Certified correlations of the spin-1 Heisenberg J₁–J₂ chain

Each site n ∈ ℤ has a spin Sₙ of length 1 (ħ = 1), and

H = Σₙ [Sₙ·Sₙ₊₁ + 2 Sₙ·Sₙ₊₂].

Bound the mean of O = Sₙ·Sₙ₊₁, averaged over n, in every ground state, and then other correlations.

Bounds are rounded outwards (lower ones down, upper ones up). Widths come from the printed bounds.

The spectrum of O runs from −2 to 1. A matrix-product state of bond dimension χ = 48 has energy at most U = −2.852 per site. A ground state of H is a trial state for H + tΣₙO, so if that operator's energy is at least L(t), then t⟨O⟩ ≥ L(t) − U.

For t = 1, that operator is the sum of the translates of

K = 0.35 S₁·S₂ + 0.65 S₂·S₃ + 0.65 S₃·S₄ + 0.35 S₄·S₅ + 0.9 S₁·S₃ + 0.2 S₂·S₄ + 0.9 S₃·S₅.

The lowest sectors of K begin at −3.132 for total spin 0, −3.323 for 1 and −3.277 for 2. So ⟨O⟩ ≥ (−3.323 + 2.852)/1 ≥ −0.471.

For t = −2, take

K = −0.21 S₁·S₂ − 0.29 S₂·S₃ − 0.29 S₃·S₄ − 0.21 S₄·S₅ + 0.99 S₁·S₃ + 0.02 S₂·S₄ + 0.99 S₃·S₅.

The lowest sectors of K begin at −3.0614 for total spin 0, −3.058 for 1 and −3.048 for 2. So ⟨O⟩ ≤ (−3.062 + 2.852)/(−2) ≤ 0.105.

Averaged over translations, any state's density matrix on S₁…S₆ has equal marginals on its first and last five spins. Minimizing the energy over all such matrices, at round values of t picked with hindsight from the optimization below, gives:

t | L(t) | ⟨O⟩
−5 | −3.564 | ≤ 0.143
−2 | −3.033 | ≤ 0.091
−1 | −3.001 | ≤ 0.149
1 | −3.272 | ≥ −0.420
2 | −3.785 | ≥ −0.467
5 | −7.147 | ≥ −0.859

With t optimized for each side, and shown rounded, the interval closes as follows. Each row rests on separate certificates, which are not printed. Widths are fractions of the operator's spectral range.

cluster | L(0) | best t (lower, upper) | ⟨O⟩ | width | time
S₁S₂S₃ | −4.00001 | 7.0, −5.0 | −1.022 to 0.230 | 42% | 0.06 s
S₁…S₄ | −4.00001 | 2.392, −5.55 | −0.591 to 0.214 | 27% | 0.09 s
S₁…S₅ | −3.055 | 1.24668, −2.12 | −0.422 to 0.095 | 17% | 0.1 s
S₁…S₆ | −3.046 | 1.52, −2.514 | −0.396 to 0.087 | 16% | 0.3 s

Without any U, S₁…S₆ allows −1.437 to 1; with U = −1.99999 (χ = 1), −0.885 to 0.309; with U = −2.372 (χ = 2), −0.686 to 0.223; with U = −2.729 (χ = 4), −0.472 to 0.130; with U = −2.768 (χ = 8), −0.448 to 0.117.

The same method bounds other means. The last two columns, from the density matrix that gives L(0) and from the trial state, are uncertified.

operator | spectral range | proved on S₁…S₆ | width | at L(0) | trial state
Sₙ·Sₙ₊₁ | 3 | −0.396 to 0.087 | 16% | −0.103 | −0.109
Sₙ·Sₙ₊₂ | 3 | −1.501 to −1.228 | 9.1% | −1.471 | −1.372
(Sₙ·Sₙ₊₁)² | 3 | 1.121 to 1.751 | 21% | 1.370 | 1.378
Sₙ·Sₙ₊₃ | 3 | −0.243 to 0.728 | 32% | 0.207 | 0.213
Sₙ·Sₙ₊₄ | 3 | 0.347 to 1 | 22% | 0.954 | 0.702

These averages over n have consequences. The spins Sₙ and Sₙ₊₂ are entangled for at least some n, as −1.228 < −1, the limit for separable states. The signs of ⟨Sₙ·Sₙ₊₁⟩ and ⟨Sₙ·Sₙ₊₃⟩ stay open.